TM gap above band 4 of a hexagonal photonic crystal of round rods, with plane group p3

Light in the plane of an infinite crystal obeys −∇²E = (2πν)² εE, for the field perpendicular to the plane, where ν is 1 over the vacuum wavelength. The cell is spanned by two unit vectors 120° apart. With centres in fractional coordinates, ε = 12 in discs of radius 0.04 centred at (23/60, 1/3), (2/3, 0.05) and (0.95, 37/60); ε = 12 in a disc of radius 0.08 centred at (1/3, 2/3); and ε = 1 elsewhere. Bound max ν₄(k) and min ν₅(k) over the Brillouin zone.

Bounds, including that on |k|, are rounded outwards (lower ones down, upper ones up). So are the percentages that bound gap/midgap, which come from the printed bounds on ν.

Wave vectors are listed in the reciprocal basis, so exp(2πi G·r) is periodic for integers G = (h, j), and |G|² = (4/3)[h² + hj + j²]. The discs fill f = 3×π×0.04²/(√3/2) ≈ 0.01741 and π×0.08²/(√3/2) ≈ 0.02322 of the cell. So ε has mean 1.447 and Fourier coefficients 11 × Σ f F S, where F = 2J₁(x)/x at x = 2π|G| × radius, and S is the mean of exp(−2πi G·r) over the centres. These are the first few, with each entry calculated from unrounded values:

G | G² | x | F | S | coefficient
(1, 0) | 4/3 | 0.29, 0.58 | 0.990, 0.958 | −0.097 + 0.169i, −0.5 − 0.866i | −0.141 − 0.180i
(1, 1) | 4 | 0.50, 1.01 | 0.969, 0.879 | −0.443 + 0.788i, 1 | 0.142 + 0.146i
(2, 0) | 16/3 | 0.58, 1.16 | 0.958, 0.841 | 0.138 + 0.239i, −0.5 + 0.866i | −0.082 + 0.230i
(1, 2) | 28/3 | 0.77, 1.54 | 0.928, 0.733 | 0.487 − 0.076i, −0.5 + 0.866i | −0.007 + 0.149i
(2, 1) | 28/3 | 0.77, 1.54 | 0.928, 0.733 | −0.310 − 0.384i, −0.5 − 0.866i | −0.149 − 0.230i
(3, 0) | 12 | 0.87, 1.74 | 0.908, 0.666 | 0.725, 1 | 0.296
(2, 2) | 16 | 1.01, 2.01 | 0.879, 0.573 | −0.386 − 0.519i, 1 | 0.081 − 0.087i

Write [g] for a function's matrix in the kept plane waves. Ritz's method, with [ε], gives upper bounds. By Cauchy–Schwarz, multiplication by a positive g is at least the operator that is [1/g]⁻¹ on those waves and 0 on the rest. Apply that to g = c − ε, with a constant c > 12. The omitted waves then decouple and see ε = c. So replacing [ε] by c − [1/g]⁻¹ gives lower bounds, so long as each omitted wave has |k + G|² ≥ cν².

Symmetry and time reversal leave 1/6 of the zone, a triangle with corners Γ = (0, 0), K′ = (2/3, −1/3) and K = (1/3, 1/3). There |k| ≤ 0.6667, so c = (least omitted |G| − 0.6667)²/1.18², rounded down, serves up to ν = 1.18. Where a coarse search puts the edges:

waves | next G² | c | ν₄ at K′ | ν₅ at (1/4, 0) | time
13 | 16/3 | 1.93 | ≤ 0.961, no lower bound | ≤ 1.098, no lower bound | 5 ms
43 | 52/3 | 8.78 | ≤ 0.890, no lower bound | ≤ 1.075, no lower bound | 8 ms
121 | 48 | 28.1 | [0.822, 0.865] | [1.033, 1.059] | 66 ms
349 | 388/3 | 82.3 | [0.8529, 0.8579] | [1.0491, 1.0522] | 0.9 s

With 349 waves, the symmetry points and corners have:

k | vacuum ν² | ν₄ | ν₅
Γ | 0, 4/3 (×6) | [0.850, 0.857] | [1.102, 1.106]
M = (1/2, 0) | 1/3 (×2), 1 (×2), 7/3 (×4) | [0.817, 0.822] | [1.059, 1.064]
K′ | 4/9 (×3), 16/9 (×3) | [0.852, 0.858] | [1.088, 1.094]

The quadratic form is convex in k. So on a triangle, the top Ritz value in the centre's four lowest states is greatest at a corner, and bounds ν₄ from above. Five triangles give ν₄ ≤ 0.9298:

corners | its ν there
Γ, (1/3, −1/6), (1/6, 1/6) | 0.9022, 0.8712, 0.8724
(1/6, 1/6), (1/3, −1/6), (1/3, 1/12) | 0.8742, 0.8939, 0.8391
(1/6, 1/6), (1/3, 1/12), K | 0.8554, 0.8488, 0.8781
(1/3, −1/6), (1/2, 0), K | 0.9181, 0.8267, 0.9298
(1/3, −1/6), K′, (1/2, 0) | 0.8638, 0.8836, 0.8533

For ν₅, take the lower-bound form, replace it by its tangent in k at the centre, and add a large penalty, of rank four, on its own four lowest states there. The least eigenvalue is then at most ν₅², and concave in k, so it's least at a corner. Five triangles give ν₅ ≥ 0.9911, as the worst cell keeps the better bound that the same test gave on a larger cell, from which it was cut:

corners | its ν there | bound kept from a larger cell
Γ, (1/3, −1/6), (1/6, 1/6) | 1.0615, 1.0119, 1.0133 | –
(1/6, 1/6), (1/3, −1/6), K | 1.0410, 0.9596, 1.0407 | 0.9911 on Γ, (1/3, −1/6), K
(1/3, −1/6), (1/2, 0), (1/3, 1/12) | 1.0154, 1.0506, 1.0429 | –
(1/3, −1/6), K′, (1/2, 0) | 1.0314, 1.0673, 1.0236 | –
(1/3, 1/12), (1/2, 0), K | 1.0513, 1.0364, 1.0621 | –

Now bisect the worst cell repeatedly, each half keeping its parent's bound if that is better.

triangles | max ν₄ ≤ | min ν₅ ≥ | gap/midgap ≥ | time
1 + 1 | 0.9750 | 0.9728 | not proved | 0.4 s
5 + 5 | 0.9298 | 0.9911 | 6.3% | 2.1 s
20 + 20 | 0.8714 | 1.0377 | 17.4% | 7.8 s
80 + 80 | 0.8579 | 1.0482 | 19.9% | 31 s
80 + 240 | 0.8579 | 1.0491 | 20.0% | 79 s

So 0.8579 < ν < 1.0491 has no TM mode. Conversely ν₄ ≥ 0.8529 at K and ν₅ ≤ 1.0522 at (1/4, 0), which encloses both edges and limits the ratio to 21.0%. Before rounding, the cutoff's uncertainty in those two levels makes up nearly all of the enclosures' combined width. Those two Ritz states hold 64% and 25% of their electric energy where ε = 12.

TE modes fill this gap: band 2 runs from below 0.569 at M = (1/2, 0) to above 1.045 at Γ and band 4 runs from below 0.979 at M = (1/2, 0) to above 1.179 at K′.

With 151 waves and other sizes:

radius | max ν₄ | min ν₅
0.025, 0.065 | [0.947, 1.021] | [1.088, 1.130]
0.035, 0.075 | [0.845, 0.915] | [1.046, 1.081]
0.045, 0.085 | [0.763, 0.823] | [1.000, 1.038]
0.055, 0.095 | [0.719, 0.751] | [0.955, 0.983]

Raising ε anywhere lowers every frequency, so 0.915 < ν < 1 stays free of TM modes even if each radius errs independently by up to 0.005.